The best order of 6 unequal ions in a linear harmonic trap

6 classical particles move on the x axis: 3 of kind A (charge q = 1, trap energy 2x²), 1 of kind B (charge q = 2, trap energy 0.5x²) and 2 of kind C (charge q = 2, trap energy 1.5x²). A pair at distance r adds qq′/r. Find the order in the ground state, and enclose its energy E₀.

Bounds, including the cost of other orders, are rounded outwards (lower ones down, upper ones up), and the closest rival's energy down and its slack up. Percentages come from the printed bounds.

Clusters first. Write each trap energy as kx²/2. The k total 19, so Lagrange's identity bounds the trap energy below by Σ_pairs kk′r²/38, and each pair can be minimized alone.
pair | number | energy | best r | minimum
AA | 3 | (8/19)r² + 1/r | 1.059 | 1.4165
AB | 3 | (2/19)r² + 2/r | 2.118 | 1.4165
AC | 6 | (6/19)r² + 2/r | 1.468 | 2.0429
BC | 2 | (3/38)r² + 4/r | 2.937 | 2.0429
CC | 1 | (9/38)r² + 4/r | 2.036 | 2.9464
So E₀ ≥ 27.78. The sum of a triple's three such pair energies has the minimum (certified as below) AAA 4.741 (×1), AAB 4.406 (×3), AAC 5.900 (×6), BAC 5.552 (×6), CAC 7.266 (×3), BCC 7.449 (×1). Each pair lies in 4 triples, and dividing the total by 4 gives E₀ ≥ 28.97. The 15 clusters of 4, divided by 6, give 30.13. The 6 clusters of 5, divided by 4, give 31.24.

In a fixed order each pair energy is convex in x′ − x, so it lies above its tangent at trial positions, a constant force qq′/r². The particles then decouple. With G the net force on one from the others, minimizing kx²/2 − Gx gives E ≥ E_trial − Σ (kx − G)²/(2k) for that whole order. Take BCAAAC at −2.72, −1.2, −0.39, 0.13, 0.67, 1.57. For each later particle, a row gives the distance, the pair energy and the force on that particle.
B₁ | 1.52, 2.63158, 1.731 | 2.33, 0.85837, 0.368 | 2.85, 0.70175, 0.246 | 3.39, 0.58997, 0.174 | 4.29, 0.9324, 0.217
C₂ | 0.81, 2.46914, 3.048 | 1.33, 1.50376, 1.131 | 1.87, 1.06952, 0.572 | 2.77, 1.44404, 0.521
A₃ | 0.52, 1.92308, 3.698 | 1.06, 0.9434, 0.89 | 1.96, 1.02041, 0.521
A₄ | 0.54, 1.85185, 3.429 | 1.44, 1.38889, 0.965
A₅ | 0.9, 2.22222, 2.469
particle | G | kx | slack
B₁ | −2.736 | −2.72 | 0.00013
C₂ | −3.541 | −3.6 | 0.00058
A₃ | −1.693 | −1.56 | 0.0022
A₄ | 0.681 | 0.52 | 0.0032
A₅ | 2.596 | 2.68 | 0.00088
C₆ | 4.693 | 4.71 | 4.8×10⁻⁵
The rows' pair energies sum to 5.71407 + 6.48646 + 3.88689 + 3.24074 + 2.22222, and the trap adds 10.79235. The minimum for BCAAAC is therefore in [32.3356, 32.3428].

trial for BCAAAC | lower | upper | gap/E₀
equal spacing 0.9 from −2.55, matched to the equilibrium | 17 | 37 | 62%
equilibrium rounded to 0.1 | 32.02 | 32.39 | 1.1%
equilibrium rounded to 0.01 | 32.3356 | 32.3428 | 0.022%
equilibrium rounded to 0.001 | 32.342070 | 32.342091 | 6.5×10⁻⁵%
Measured from the final upper bound, the cluster bounds leave 14%, 10%, 6.8% and 3.4%.

The closest rival, BAAACC, taken at −2.4, −1, −0.4, 0.1, 0.8, 1.8, has the unbalanced forces −0.058, 0.544, −0.924, −0.027, 0.078, 0.187, so it can't go below its energy less its slack, 33.481 − 0.153 = 33.328. Certifying all 30 orders (up to reflection) at their equilibria, in interval arithmetic, took 0.05 s. The table has the lowest 14 and the highest two.
rank | order | spacings | E, at least
1 | BCAAAC | 1.53, 0.80, 0.53, 0.53, 0.90 | 32.342087
2 | BAAACC | 1.43, 0.56, 0.52, 0.71, 1.01 | 33.46
3 | BACAAC | 1.43, 0.67, 0.67, 0.53, 0.90 | 33.99
4 | BAACAC | 1.43, 0.55, 0.65, 0.66, 0.89 | 34.31
5 | ACAACB | 0.67, 0.69, 0.52, 0.80, 1.52 | 34.83
6 | AAACCB | 0.57, 0.51, 0.67, 0.94, 1.50 | 35.53
7 | AACACB | 0.56, 0.63, 0.66, 0.80, 1.52 | 35.74
8 | CAAABC | 0.90, 0.53, 0.51, 0.78, 0.94 | 36.37
9 | ACACAB | 0.66, 0.69, 0.67, 0.66, 1.43 | 36.61
10 | ACCAAB | 0.64, 0.83, 0.64, 0.55, 1.43 | 37.08
11 | AACCAB | 0.55, 0.62, 0.82, 0.65, 1.42 | 37.68
12 | CAABAC | 0.89, 0.52, 0.64, 0.62, 0.87 | 38.36
13 | ACAABC | 0.66, 0.69, 0.52, 0.78, 0.93 | 38.96
14 | ABAACC | 0.61, 0.74, 0.51, 0.71, 1.00 | 39.12
29 | AABCCA | 0.52, 0.57, 0.79, 0.80, 0.62 | 45.48
30 | AACBCA | 0.53, 0.59, 0.79, 0.78, 0.61 | 45.55
The first equilibrium's energy is at most 32.342088. So 32.342087 ≤ E₀ ≤ 32.342088, and the ground state is BCAAAC. Any inequivalent order costs at least 1.1 more, about 3.4% of E₀.